An infinite chain with unequal bonds of TlP, with a cell of 10.8 bohr and model ions

The chain runs along x with period a = 10.8 bohr, and each cell holds Tl at (0, 0, 0) and P at (0.4, 0, 0), given as (x/a, y, z) with y and z in bohr. The atoms are clamped model ions, with Z = 3, r_c = 1.15 for Tl, and Z = 5, r_c = 0.9 for P. They repel as point charges, and attract an electron by −Z[erf(2r/r_c + 2) + erf(2r/r_c − 2)]/2r. Electrons, N = 8 per cell, move in all of three-dimensional space with kinetic energy p²/2 and repulsion 1/r (atomic units). Bound the ground-state energy per cell, e, in the limit of long periodic supercells. Then do the same for a second geometry (zigzag chain), with N = 8. That chain runs along x with period a = 8.2 bohr, and each cell holds Tl at (0, 1.25, 0) and P at (1/2, −1.25, 0), given as (x/a, y, z) with y and z in bohr.

Bounds are rounded outwards (lower ones down, upper ones up). Gaps, percentages and bounds on energy differences come from the printed numbers.

From below. Replace the repulsion by erf(r/s)/r with s = 1.9, which is smaller and has a positive Fourier transform. Its energy then lies above its tangent at any reference charge (Onsager). Neutralize each ion by Gaussian clouds ∝ exp(−r²/w²), with the charges Tl 1.6 (w = 2.2) + 1.4 (w = 3.4); P 5 (w = 1.7). The electrons become independent, and a cloud of charge q adds q erf(r/√(w² + s²))/r to its ion's potential, which makes it short-ranged:

r | 0.6 | 1 | 2 | 4 | 5
Tl | 0.57 | −0.074 | −0.56 | −0.072 | −0.024
P | 0.73 | −1.0 | −0.67 | −0.033 | −0.0055

The constants per cell are −N/(s√π) = −2.376 for the electrons' self-energy, −5.778 for the clouds', and 0.416 from the leftover repulsions Σqq′ erfc(d/√(w² + w′² + s²))/d between sites at distance d. They come from these pairs, at unrounded d:

pair | d | number per cell | energy
Tl–P | 4.320 | 1 | 0.373
Tl–P | 6.480 | 1 | 0.042
others | – | – | 0.0008

Neumann walls can only lower the levels, so cut space at a centred tube of cross-section 12 × 12. Outside it the potential exceeds −0.0086, so nothing there lies below the Fermi level, −0.126. Each screened ion's potential is negative from the walls on, so adding its mirror images lowers the potential inside and makes it periodic. Those bands are certified with 4193 cosine and plane waves, where a Schur complement for the others costs 0.0018, and on 13 k-points, where concavity in k costs 0.0020. With both allowances they sum to at least −2.053, and the occupied ones, with all but the farthest waves' part of that complement, are:

band | parity | near k = 0 | sampled range | electrons | energy
1 | even in y, even in z | −0.525 | −0.525 to −0.524 | 2 | −1.049
2 | even in y, even in z | −0.225 | −0.256 to −0.225 | 2 | −0.483
3 | even in y, even in z | −0.134 | −0.134 to −0.047 | 0.31 | −0.041
4 | even in y, odd in z | −0.132 | −0.132 to −0.126 | 1.84 | −0.239
5 | odd in y, even in z | −0.132 | −0.132 to −0.126 | 1.85 | −0.239
The energies total −2.051. Concavity, the farthest waves and rounding take off another 0.002.

From above. Take Bloch orbitals that vanish on the walls (3610 waves, periodic parts frozen around each of 5 k-points). Confining the electric field to the tube can only raise its energy (Thomson), which bounds the electrostatics by an Ewald sum over mirror images, whose cores only repel. The freezing damps exchange at separation r by no more than a factor 1 − (r/29)², and what lies beyond is negative and dropped.

trial state | kinetic | ions and Hartree ≤ | exchange ≤ | e ≤ | time
unpolarized | 2.652 | −8.694 | −1.804 | −7.84 | 4 s

The lower bound depends on the clouds as follows, each with its own s. The sums list the three constants in the order above, and gaps are relative to the trial state's exchange energy.

clouds | s | constants + bands | e ≥ | gap to −7.84, over 1.804 | time
points (w = 0) | 2.6 | −1.736 − 7.378 + 0.066 − 1.712 | −10.76 | 162% | 13 s
Tl 3 (w = 2.7); P 5 (w = 1.7) | 1.9 | −2.376 − 5.793 + 0.379 − 2.001 | −9.80 | 109% | 11 s
Tl 1.6 (w = 2.2) + 1.4 (w = 3.4); P 5 (w = 1.7) | 1.9 | −2.376 − 5.778 + 0.416 − 2.053 | −9.80 | 109% | 11 s

At fixed clouds, s trades two losses, measured here in the best trial state: the dropped repulsion erfc(r/s)/r, mirror images included, and the energy of the density's fluctuations about its mean.

s | dropped repulsion | fluctuations | constants + bands | e ≥
0.85 | 0.164 | 3.65 | −5.310 − 6.816 + 0.278 − 0.457 | −12.31
1.3 | 0.382 | 1.95 | −3.472 − 6.405 + 0.322 − 0.871 | −10.43
1.9 | 0.792 | 1.05 | −2.376 − 5.778 + 0.416 − 2.053 | −9.80
2.4 | 1.20 | 0.693 | −1.881 − 5.262 + 0.522 − 3.427 | −10.05
2.8 | 1.55 | 0.523 | −1.612 − 4.879 + 0.626 − 4.577 | −10.45

The walls can also be moved in. The spreads are the electrons' uncertified rms y and z.

tube | potential outside ≥ | e ≥ (Neumann) | spread | e ≤ (Dirichlet) | spread
7 × 7 | −0.20 | −10.22 | 1.57, 1.57 | −7.32 | 1.23, 1.23
10 × 10 | −0.030 | −9.83 | 1.57, 1.57 | −7.79 | 1.46, 1.46
12 × 12 | −0.0086 | −9.80 | 1.54, 1.54 | −7.84 | 1.52, 1.52

So −9.80 ≤ e ≤ −7.84, a gap of 0.245 per electron. Per cell it is 109% of the trial exchange energy and 25% of the upper bound's size. Narrowing the tube to 7 × 7 costs 0.42 below and 0.52 above. At s = 1.9 the two losses make up 40.4% and 53.6% of the gap, and the band sum's allowances 0.2%, which leaves 5.8% for the rest.

The second chain. With s = 1.9 and the clouds Tl 3 (w = 2.7); P 5 (w = 1.7), the pair terms include 0.421 from 2 Tl–P at 4.802 and 0.007 from 1 Tl–Tl at 8.200. In a tube of 15 × 12, the floor outside is −0.0059 and the bands fill to −0.112:

band | parity | near k = 0 | sampled range | electrons | energy
1 | even in z | −0.524 | −0.524 to −0.512 | 2 | −1.037
2 | even in z | −0.205 | −0.288 to −0.205 | 2 | −0.503
3 | even in z | −0.181 | −0.181 to −0.148 | 2 | −0.330
4 | odd in z | −0.137 | −0.137 to −0.112 | 2 | −0.252
The energies total −2.122. Concavity, the farthest waves and rounding take off another 0.002.

trial state | kinetic | ions and Hartree ≤ | exchange ≤ | e ≤ | time
unpolarized | 2.674 | −8.722 | −1.903 | −7.95 | 2 s

clouds | s | constants + bands | e ≥ | gap to −7.95, over 1.903 | time
points (w = 0) | 2.6 | −1.736 − 7.378 + 0.056 − 1.749 | −10.81 | 150% | 8 s
Tl 3 (w = 2.7); P 5 (w = 1.7) | 1.9 | −2.376 − 5.793 + 0.429 − 2.124 | −9.87 | 101% | 8 s
Tl 1.6 (w = 2.6) + 1.4 (w = 2.8); P 5 (w = 1.7) | 1.9 | −2.376 − 5.796 + 0.427 − 2.120 | −9.87 | 101% | 8 s

s | dropped repulsion | fluctuations | constants + bands | e ≥
0.85 | 0.172 | 3.55 | −5.310 − 6.829 + 0.251 − 0.441 | −12.33
1.3 | 0.403 | 1.86 | −3.472 − 6.420 + 0.309 − 0.860 | −10.45
1.9 | 0.841 | 0.971 | −2.376 − 5.793 + 0.429 − 2.124 | −9.87
2.4 | 1.29 | 0.627 | −1.881 − 5.278 + 0.569 − 3.534 | −10.13
2.8 | 1.67 | 0.463 | −1.612 − 4.894 + 0.706 − 4.725 | −10.53

tube | potential outside ≥ | e ≥ (Neumann) | spread | e ≤ (Dirichlet) | spread
10 × 7 | −0.19 | −10.13 | some at the floor | −7.58 | 1.82, 1.24
13 × 10 | −0.025 | −9.89 | 1.79, 1.55 | −7.91 | 1.84, 1.49
15 × 12 | −0.0059 | −9.87 | 1.77, 1.53 | −7.95 | 1.87, 1.55

So −9.87 ≤ e ≤ −7.95, a gap of 0.240 per electron. Per formula unit, the second energy minus the first lies between −2.03 and 1.85, though the upper bounds alone differ by −0.11.